Bose–Hubbard model on the dice lattice at filling 1

Each site of the infinite dice lattice (a triangular array of A sites, with a B site in every triangle joined to its corners) holds any number of bosons, n = b†b. An A site (1/3 of all) has 6 neighbours, and a B site has 3 neighbours.
H = −Σ_⟨ij⟩ K_ij + Σ u_i, with K_ij = b_i†b_j + h.c. and u = 4n(n − 1), to which B sites add −(3/2)n.
Bound e, the lowest energy per site at mean density ⟨n⟩ = 1.

Bounds and percentage ranges are rounded outwards (lower ends down, upper ends up). Gaps and other percentages come from the printed numbers.

Anderson's bound writes H as a sum of overlapping cluster Hamiltonians h, each at least its lowest level. A chemical potential handles the density: replacing u by v = u − n shifts e by −1. Each h conserves N = Σ n, so small N can be diagonalized (levels at or near the minimum are rounded down, to certified floors). For the tail of large N, h is bounded by a sum of one-site floors, since ±K_ij ≤ n_i + n_j.
A bond, from A to B, has h = −K₁₂ + (1/6)v₁ + (1/3)v₂. On |0, 2⟩, |1, 1⟩, |2, 0⟩ it is [1, −√2, 0; −√2, −1, −√2; 0, −√2, 1]. For N = 0…3 the lowest levels are 0, −1.554, −2.2361, −2.013. For whole n the floor is (2/3)n² − (11/6)n ≥ n − 3 on A and (4/3)n² − (19/6)n ≥ n − 3 on B, so h ≥ N − 6, which is at least −2 from N = 4 on. So e ≥ 1 + 2 × (−2.2361) ≥ −3.473.

For the star of bonds around an A site, let h be u − 0.07n at the centre, plus the mean of 2u − 0.14n − 6K over its 6 neighbours. For N = 0…12 the lowest levels are 0, −2.757, −4.648, −6.127, −7.278, −8.117, −8.62, −8.7215, −8.339, −7.498, −6.241, −4.593, −2.553. For whole n the floor is 4n² − 10.07n ≥ 1.8n − 7.87 on the centre and (4/3)n² − (857/300)n ≥ 1.8n − 3.98 on each of 6 tips, so h ≥ 1.8N − 31.75, which is at least −8.35 from N = 13 on. The stars add up to H with u replaced by u − 0.07n, so e ≥ 0.07 + 1/3 × (−8.7215) ≥ −2.838.

Trial states bound e from above. The best Gutzwiller product of one-site states that was found has probabilities P(0), P(1), … ≈ 0.223, 0.560, 0.197, 0.019, 0.001, <0.001, … with |⟨b⟩| = 0.94 on A, and 0.177, 0.662, 0.154, 0.007, <0.001, … with |⟨b⟩| = 0.85 on B. From its unrounded amplitudes, on-site energy 0.642 and hopping −3.201 give e ≤ −2.559. Products of clusters of 2 and 1 sites, holding 1/6 of the bonds, give −2.572. Those of 4 sites, holding 5/12 of the bonds, give −2.595.

In the table, a cluster's bonds first have equal weights within a class, each with its share of its ends. Then each u, n and bond gets its own weight. The chemical potential is optimized for every entry. Sectors up to the listed N (lower for a row's smaller clusters) are certified one by one, on symmetric states, which hold the lowest level by Perron–Frobenius. A double star is a bond and every bond that touches it. Gaps from the reweighted bounds to −2.595 are relative to T = 3.21, the size of the hopping energy in the cluster product.
clusters | sites | N ≤ | states in the largest sector | e ≥ (equal) | e ≥ (reweighted) | gap | seconds
bonds | 2 | 24 | 25 | −3.473 | −3.473 | 27% | 0.09
4-rings | 4 | 8 | 55 | −3.012 | −3.012 | 13% | 0.06
two 4-rings on one bond | 6 | 15 | 7872 | −2.890 | −2.866 | 8.4% | 3
stars | 7, 4 | 14 | 388 | −2.877 | −2.838 | 7.6% | 0.6
double stars | 9 | 21 | 75452 | −2.811 | −2.783 | 5.9% | 55

Once averaged over the lattice's symmetries, a state has the same ⟨n⟩, ⟨u⟩ and ⟨K⟩ throughout each class, and reweighting exploits that. The optimum of the equally weighted double stars has these uncertified averages:
part | averages | its best share of the class's u or K
α: 1 B site of degree 3 | ⟨n⟩ = 0.99, ⟨u⟩ = −0.18 | 0.41
β: 1 A site of degree 6 | ⟨n⟩ = 1.02, ⟨u⟩ = 1.99 | 0.91
γ: 5 B sites of degree 1 | ⟨n⟩ = 0.99, ⟨u⟩ = −0.29 | 0.59
δ: 2 A sites of degree 1 | ⟨n⟩ = 1.02, ⟨u⟩ = 1.62 | 0.09
1 bond α–β | ⟨K⟩ = 1.52 | 0.23
5 bonds β–γ | ⟨K⟩ = 1.65 | 0.62
2 bonds α–δ | ⟨K⟩ = 1.68 | 0.15
After reweighting, ⟨u⟩ = −0.23 on B sites, ⟨u⟩ = 1.94 on A sites and ⟨K⟩ = 1.64 on bonds. Leaving the weights of n, of u or of the bonds unoptimized gives −2.785, −2.801 or −2.804. With all weights free, also making equivalent sites agree on every P(n) up to n = 4 adds nothing visible. At the reweighted optimum (−2.783) the 9-site cluster has N = 9. Thus −2.783 ≤ e ≤ −2.595, and the Gutzwiller bound is too high by 1.1% to 7.0% of T.

With the hopping scaled by s, using reweighted stars:
s | e ≥ | Gutzwiller e ≤ | its largest |⟨b⟩|
1/4 | −1.087 | −1.000 | 0
1/2 | −1.444 | −1.212 | 0.75
3/4 | −2.067 | −1.808 | 0.88
5/4 | −3.687 | −3.394 | 0.98
3/2 | −4.589 | −4.280 | 1.01
2 | −6.485 | −6.147 | 1.05
As e is concave in s, the true hopping energy at s = 1 is at least (−6.485 + 2.595)/1 = −3.89 and at most (−2.595 + 1.444)/0.5 = −2.302.